Local energies for atoms coupled to cavities on a graph of five sites and seven bonds

The bonds ⟨ij⟩ are 1–2, 1–3, 1–4, 2–3, 2–4, 3–4, 4–5. N bosonic excitations hop by −Σ t(bᵢ†bⱼ + bⱼ†bᵢ). On site 5 a two-level atom holds at most one, at energy δ, and elsewhere a cavity holds any number, at energy 0. Enclose the lowest eigenvalue E₀ for
  N = 3; t = 2; δ = −1

Bounds are rounded outwards (lower ones down, upper ones up). Percentages come from the rounded numbers as printed.

Use the symmetric wavefunction ψ of the N positions, labelled by the sites' occupations. A hop from a site with n bosons then carries a factor n. No off-diagonal element is positive, so by Perron–Frobenius some ground state is nonnegative and has every symmetry. Up to the site permutations (1 2 3) and (1 2), the amplitudes (with their weights) are ψ₁ on 30000 (3), ψ₂ on 21000 (18), ψ₃ on 20010 (9), ψ₄ on 20001 (9), ψ₅ on 11100 (6), ψ₆ on 11010 (18), ψ₇ on 11001 (18), ψ₈ on 10020 (9), ψ₉ on 10011 (18), ψ₁₀ on 00030 (1), ψ₁₁ on 00021 (3). The weight w counts the configurations that share an amplitude, times N!/Π nᵢ!. H is symmetric for the squared norm Σ wψ², and ⟨H⟩ = Σ wψ(Hψ)/Σ wψ². On the amplitudes, H acts as
  (Hψ)₁ = −12ψ₂ − 6ψ₃
  (Hψ)₂ = −2ψ₁ − 6ψ₂ − 2ψ₃ − 4ψ₅ − 4ψ₆
  (Hψ)₃ = −2ψ₁ − 4ψ₂ − 2ψ₄ − 8ψ₆ − 4ψ₈
  (Hψ)₄ = −2ψ₃ − ψ₄ − 8ψ₇ − 4ψ₉
  (Hψ)₅ = −12ψ₂ − 6ψ₆
  (Hψ)₆ = −4ψ₂ − 4ψ₃ − 2ψ₅ − 4ψ₆ − 2ψ₇ − 4ψ₈
  (Hψ)₇ = −4ψ₄ − 2ψ₆ − 5ψ₇ − 4ψ₉
  (Hψ)₈ = −4ψ₃ − 8ψ₆ − 4ψ₈ − 4ψ₉ − 2ψ₁₀
  (Hψ)₉ = −2ψ₄ − 4ψ₇ − 2ψ₈ − 5ψ₉ − 2ψ₁₁
  (Hψ)₁₀ = −18ψ₈ − 6ψ₁₁
  (Hψ)₁₁ = −12ψ₉ − 2ψ₁₀ − ψ₁₁
The row sums are −18, −18, −20, −15, −18, −20, −15, −22, −15, −24, −15, so E₀ ≥ −24 (Gershgorin).

For any positive ψ, the lowest level is a weighted average of the entry-by-entry ratios Hψ/ψ, as the overlap of ψ with that nonnegative ground state shows. So the least ratio is a lower bound (Barta), while ⟨H⟩ is an upper bound. ψ = (3, 3, 3, 1, 3, 3, 1, 3, 1, 3, 1) gives Hψ = (−54, −54, −56, −19, −54, −56, −19, −58, −19, −60, −19), with ratios of about −18, −18, −18.67, −19, −18, −18.67, −19, −19.33, −19, −20, −19. The least gives E₀ ≥ −20, and ⟨H⟩ = (−486 − 2916 − 1512 − 171 − 972 − 3024 − 342 − 1566 − 342 − 180 − 57)/(27 + 162 + 81 + 9 + 54 + 162 + 18 + 81 + 18 + 9 + 3) = −241/13 ≤ −18.5384.

ψ = (8, 8, 9, 4, 8, 9, 4, 10, 4, 11, 4) gives Hψ = (−150, −150, −168, −70, −150, −168, −70, −186, −72, −204, −74), with ratios of about −18.75, −18.75, −18.67, −17.5, −18.75, −18.67, −17.5, −18.6, −18, −18.55, −18.5. The least gives E₀ ≥ −75/4 = −18.75, and ⟨H⟩ = (−3600 − 21600 − 13608 − 2520 − 7200 − 27216 − 5040 − 16740 − 5184 − 2244 − 888)/(192 + 1152 + 729 + 144 + 384 + 1458 + 288 + 900 + 288 + 121 + 48) ≤ −18.5553.

Hence −18.75 ≤ E₀ ≤ −18.5553, a gap of 1.1% of the trial energy's depth below the best unsymmetrized configuration (at −1). Numerically (uncertified) E₀ ≈ −18.5749, so the lower bound has 90% of the slack.